Ternary alloy on the square lattice: how to share the energy among clusters

The infinite square lattice consists of the integer points (x, y), with metric R² = x² + y². Each site holds an atom X, Y or Z. An X or Y has the energy −μ, and a pair of them has V, labelled by its symmetry class and species. Z has no energy.

class | R² | example | pairs per site
1 | 1 | (0,0) to (1,0) | 2
3 | 4 | (0,0) to (2,0) | 2

Bound the ground-state energy per site, E₀, for (V₁_XX, V₁_YY, V₁_XY, V₃_XX, V₃_YY, V₃_XY, μ_X, μ_Y) = (5, 1, 1, 1, 1, 3, 7, 5), (12, 13, 5, 7, −2, −6, 5, 17) and (5, 2, 1, 1, −1, 1, 9, 3).

With θ and P the fractions of sites and of ordered pairs that hold those species, the energy per site is E = 2V₁_XX P₁_XX + 2V₁_YY P₁_YY + 4V₁_XY P₁_XY + 2V₃_XX P₃_XX + 2V₃_YY P₃_YY + 4V₃_XY P₃_XY − μ_X θ_X − μ_Y θ_Y. If a cluster's energy ε averages to E over its symmetry images, then E₀ ≥ min ε. Equal shares divide each coefficient by the number of such terms in the cluster. Optimized shares, from a linear program, move weight between terms that are congruent under the lattice's symmetries. Consistent marginals also allow differences of congruent products that are not in H, which average to zero too. Every bound is checked exactly on all states. The clusters need not be nested, and a site's letter also stands for its value.

sites | cluster | terms in θ_X, θ_Y, P₁_XX, P₁_YY, P₁_XY, P₃_XX, P₃_YY, P₃_XY | states up to symmetry
4 | a (0,0), b (2,0), c (0,1), d (2,1) | 4, 4, 2, 2, 4, 2, 2, 4 | 27
5 | a (0,−1), b (−1,0), c (0,0), d (1,0), e (0,1) | 5, 5, 4, 4, 8, 2, 2, 4 | 63
6 | a (0,0), b (2,0), c (0,1), d (2,1), e (0,2), f (2,2) | 6, 6, 4, 4, 8, 5, 5, 10 | 216
8 | a (0,0), b (1,0), c (2,0), d (0,1), e (2,1), f (0,2), g (1,2), k (2,2) | 8, 8, 8, 8, 16, 6, 6, 12 | 954

The 4-site cluster can be checked by hand. The table below lists its states up to symmetry, with their sums of the terms in θ_X, θ_Y, P₁_XX, P₁_YY, P₁_XY, P₃_XX, P₃_YY, P₃_XY, and their energies.
For (5, 1, 1, 1, 1, 3, 7, 5), equal shares for (θ_X, θ_Y, P₁_XX, P₁_YY, P₁_XY, P₃_XX, P₃_YY, P₃_XY) are (−7/4, −5/4, 5, 1, 1, 1, 1, 3), which gives ε₁ ≥ −7/2.
For (12, 13, 5, 7, −2, −6, 5, 17), equal shares are (−5/4, −17/4, 12, 13, 5, 7, −2, −6), which gives ε₂ ≥ −13.
For (5, 2, 1, 1, −1, 1, 9, 3), equal shares are (−9/4, −3/4, 5, 2, 1, 1, −1, 1), which gives ε₃ ≥ −9/2.

abcd | sums of its terms | 4ε₁ | 4ε₂ | 4ε₃
ZZZZ | 0, 0, 0, 0, 0, 0, 0, 0 | 0 | 0 | 0
ZZZX | 1, 0, 0, 0, 0, 0, 0, 0 | −7 | −5 | −9
ZZZY | 0, 1, 0, 0, 0, 0, 0, 0 | −5 | −17 | −3
ZZXX | 2, 0, 0, 0, 0, 1, 0, 0 | −10 | 18 | −14
ZZXY | 1, 1, 0, 0, 0, 0, 0, 1 | 0 | −46 | −8
ZZYY | 0, 2, 0, 0, 0, 0, 1, 0 | −6 | −42 | −10
ZXZX | 2, 0, 1, 0, 0, 0, 0, 0 | 6 | 38 | 2
ZXZY | 1, 1, 0, 0, 1, 0, 0, 0 | −8 | −2 | −8
ZXXZ | 2, 0, 0, 0, 0, 0, 0, 0 | −14 | −10 | −18
ZXXX | 3, 0, 1, 0, 0, 1, 0, 0 | 3 | 61 | −3
ZXXY | 2, 1, 0, 0, 1, 0, 0, 1 | −3 | −31 | −13
ZXYZ | 1, 1, 0, 0, 0, 0, 0, 0 | −12 | −22 | −12
ZXYX | 2, 1, 1, 0, 0, 0, 0, 1 | 13 | −3 | 3
ZXYY | 1, 2, 0, 0, 1, 0, 1, 0 | −9 | −27 | −15
ZYZY | 0, 2, 0, 1, 0, 0, 0, 0 | −6 | 18 | 2
ZYXX | 2, 1, 0, 0, 1, 1, 0, 0 | −11 | 21 | −13
ZYXY | 1, 2, 0, 1, 0, 0, 0, 1 | −1 | −11 | −3
ZYYZ | 0, 2, 0, 0, 0, 0, 0, 0 | −10 | −34 | −6
ZYYX | 1, 2, 0, 0, 1, 0, 0, 1 | −1 | −43 | −7
ZYYY | 0, 3, 0, 1, 0, 0, 1, 0 | −7 | −7 | −5
XXXX | 4, 0, 2, 0, 0, 2, 0, 0 | 20 | 132 | 12
XXXY | 3, 1, 1, 0, 1, 1, 0, 1 | 14 | 40 | 2
XXYY | 2, 2, 0, 0, 2, 1, 1, 0 | −8 | 16 | −16
XYXY | 2, 2, 1, 1, 0, 0, 0, 2 | 24 | 8 | 12
XYYX | 2, 2, 0, 0, 2, 0, 0, 2 | 8 | −52 | −8
XYYY | 1, 3, 0, 1, 1, 0, 1, 1 | 2 | −16 | −6
YYYY | 0, 4, 0, 2, 0, 0, 2, 0 | −4 | 20 | −4

For (5, 1, 1, 1, 1, 3, 7, 5), take species Y where x − y ≡ 0 mod 4; species Z for 2; otherwise species X (4-site cell). Its moments (θ_X, θ_Y, P₁_XX, P₁_YY, P₁_XY, P₃_XX, P₃_YY, P₃_XY) are (1/2, 1/4, 0, 0, 1/4, 1/2, 0, 0), so E₀ ≤ −11/4. The table gives a lowest state of each cluster under equal shares, and its lower bounds. Gaps, in brackets, are relative to the ordering energy (a uniformly random configuration’s energy minus this one’s), −4/9 + 11/4 = 83/36. Consistent marginals gain nothing over optimized shares on these clusters. An entry “same” repeats the bound to its left.

sites | lowest state | equal | optimized
4 | ZXXZ | −7/2 (33%) | same
5 | XXZXX | −18/5 (37%) | −11/4
6 | ZXXZZX | −31/10 (15%) | −11/4
8 | ZXYXXYXZ | −37/12 (14%) | −11/4

So E₀ = −11/4. On 5 sites equal shares pick XXZXX, which, averaged over the cluster's symmetries, gives ⟨cˣ⟩ = 0 but ⟨aˣ⟩ = 1 (aˣ is 1 if a holds X, and otherwise 0), although these are congruent.

For (12, 13, 5, 7, −2, −6, 5, 17), take species Y where x − y ≡ 0 mod 4; species X for 2; otherwise species Z (4-site cell). Its moments are (1/4, 1/4, 0, 0, 0, 0, 0, 1/4), so E₀ ≤ −23/2. Gaps, in brackets, are relative to the ordering energy, −10/9 + 23/2 = 187/18. Consistent marginals gain nothing over optimized shares on these clusters.

sites | lowest state | equal | optimized
4 | XYYX | −13 (14%) | same
5 | XXZYY | −104/5 (90%) | −23/2
6 | XYZZYX | −254/15 (52%) | −23/2
8 | XZYZZYZX | −27/2 (19%) | −23/2

So E₀ = −23/2.

For (5, 2, 1, 1, −1, 1, 9, 3), take species Y where x + y ≡ 0 mod 2; otherwise species X (2-site √2×√2 cell). Its moments are (1/2, 1/2, 0, 0, 1/2, 1/2, 1/2, 0), so E₀ ≤ −4. Gaps, in brackets, are relative to the ordering energy, −14/9 + 4 = 22/9. Consistent marginals gain nothing over optimized shares on these clusters.

sites | lowest state | equal | optimized
4 | ZXXZ | −9/2 (20%) | same
5 | XXZXX | −26/5 (49%) | −4
6 | XXZZXX | −22/5 (16%) | −4
8 | YXYXXYXY | −14/3 (27%) | −4

So E₀ = −4.

The linear programs for the two largest clusters took 0.09 s on 6 sites and 0.4 s on 8 sites.